Borromean windows of ABCD and its parts, in Gaussian wells

Particles move in the three-dimensional continuum at zero total momentum, with H = Σkᵢpᵢ² + gΣxᵢⱼ v(rᵢⱼ), p = −i∇ and v(r) = −exp(−r²). Here k = ħ²/2m is 1/5 for A, 1/3 for B, 1 for C and 1 for D, and x is 1 for AB, 2.2 for AC, 1.6 for AD, 0 for BC, 1.2 for BD and 0 for CD. For ABC, ABD, ACD and ABCD, numbered as written, bound the critical g above which H has negative spectrum. Which can be bound while none of their parts is?

Bounds are rounded outwards (lower ones down, upper ones up). The table's ratios come from the printed bounds, and are also rounded outwards.

Counting nodes at zero energy shows that p² + gv first binds at g₀ ∈ [2.684, 2.6841]. So a pair binds at g₀(kᵢ + kⱼ)/x, which is in [1.431, 1.432] for AB, [1.464, 1.465] for AC, [2.013, 2.014] for AD and [2.982, 2.983] for BD.
If the kinetic energy T is at least Σaᵢⱼpᵢⱼ², with each pᵢⱼ conjugate to rᵢⱼ, then H ≥ 0 for g ≤ g₀ min(a/x). The naive shares (kᵢ + kⱼ)/(number of bodies − 1) drop each pair's overall motion, and Hall and Post's (kᵢ + kⱼ)(mᵢ + mⱼ)/Σm do not. Better still, take a simplex with squared edges Dᵢⱼ, put (Dⱼₗ − Dᵢₗ)/2Dᵢⱼ of each spectator's pₗ into pᵢⱼ, match T whenever pᵢ = −pⱼ and the rest vanish, and tune D until a is nearly proportional to x. Shares and their equations are exact rationals, used unrounded, and decimals of a/x are rounded down. In the other direction, a trial state has negative energy above g = ⟨T⟩/⟨−Σxv⟩.

ABC. For AB and AC, the naive a/x = (4/15, 3/11) gives 0.715, and Hall and Post's (0.4740, 4/11) gives 0.976. Edges D₁₂ = 10, D₁₃ = 43 and D₂₃ = 48 give p₁₂ = (p₁ − p₂)/2 + (1/4)p₃, p₁₃ = (p₁ − p₃)/2 + (19/43)p₂ and p₂₃ = (p₂ − p₃)/2 + (11/32)p₁. Matching needs
a₁₂ + 0.0034 a₁₃ + 0.0244 a₂₃ ≈ 0.5333
(1/16) a₁₂ + a₁₃ + 0.7119 a₂₃ ≈ 1.2
(9/16) a₁₂ + 0.8871 a₁₃ + a₂₃ ≈ 1.333
so T ≈ 0.5294 p₁₂² + 1.166 p₁₃² + 0.001069 p₂₃². Now a/x ≥ (0.5293, 0.5300), and nothing binds up to 1.420. A Gaussian with ⟨r²⟩ ≈ (2.76, 3.14, 5.19) has ⟨T⟩ ≤ 1.278 and ⟨Σxv⟩ ≤ −0.6139, so its energy is negative from g = 2.082.

ABD. For AB, AD and BD, the naive a/x = (4/15, 3/8, 5/9) gives 0.715, and Hall and Post's (0.4740, 1/2, 0.4938) gives 1.272. Edges D₁₂ = 25, D₁₃ = 63 and D₂₃ = 69 give p₁₂ = (p₁ − p₂)/2 + (3/25)p₃, p₁₃ = (p₁ − p₃)/2 + (22/63)p₂ and p₂₃ = (p₂ − p₃)/2 + (19/69)p₁. Matching needs
a₁₂ + 0.0227 a₁₃ + 0.0505 a₂₃ ≈ 0.5333
0.1444 a₁₂ + a₁₃ + 0.6012 a₂₃ ≈ 1.2
0.3844 a₁₂ + 0.7212 a₁₃ + a₂₃ ≈ 1.333
so T ≈ 0.4861 p₁₂² + 0.7778 p₁₃² + 0.5856 p₂₃². Now a/x ≥ (0.4860, 0.4860, 0.4880), and nothing binds up to 1.304. A Gaussian with ⟨r²⟩ ≈ (2.12, 3.63, 4.18) has ⟨T⟩ ≤ 1.324 and ⟨Σxv⟩ ≤ −0.6824, so its energy is negative from g = 1.941.

ACD. For AC and AD, the naive a/x = (3/11, 3/8) gives 0.732, and Hall and Post's (0.4675, 9/14) gives 1.254. Better, D's motion relative to AC has the kinetic coefficient 7/6, which its own pairs can share, and that holds them unbound up to g₀ × (7/6)/1.6 ≥ 1.957. So AC's bound, 1.464, applies to ACD too.

ABCD. For AB, AC, AD and BD, the naive a/x = (8/45, 2/11, 1/4, 10/27) gives 0.477, and Hall and Post's (0.4266, 0.3272, 9/20, 4/9) gives 0.878. Better, C's motion relative to ABD has the kinetic coefficient 10/9, which its own pairs can share, and that holds them unbound up to g₀ × (10/9)/2.2 ≥ 1.355. So ABD's bound, 1.304, applies to ABCD too. A Gaussian with ⟨r²⟩ ≈ (1.94, 3.64, 3.30, 4.91, 3.82, 6.32) has ⟨T⟩ ≤ 2.167 and ⟨Σxv⟩ ≤ −1.093, so its energy is negative from g = 1.983.

Sums of correlated Gaussians (their number and time in brackets) give upper bounds. A cluster also has negative spectrum once any part of it does, which gives the better upper bound 1.432 for ABC (from AB), 1.432 for ABD (from AB), 1.465 for ACD (from AC) and 1.432 for ABCD (from AB). The last column is the critical g relative to the g at which one of the cluster's pairs first binds, so it is at most 1.
cluster | critical g ≥ | ≤, small basis | ≤, large basis | ratio
ABC | 1.420 | 1.508 (8, 0.09 s) | 1.436 (32, 0.7 s) | [0.991, 1.000]
ABD | 1.304 | 1.466 (8, 0.1 s) | 1.435 (32, 0.6 s) | [0.910, 1.000]
ACD | 1.464 | 1.470 (8, 0.1 s) | 1.467 (32, 0.6 s) | [0.999, 1.000]
ABCD | 1.304 | 1.569 (10, 0.2 s) | 1.442 (48, 1.5 s) | [0.910, 1.000]
For ABC no window below the pair's 1.431 is proved. For ABD no window below the pair's 1.431 is proved. ACD has exactly the critical g of AC, and so no window. For ABCD no window below the pair's 1.431 is proved.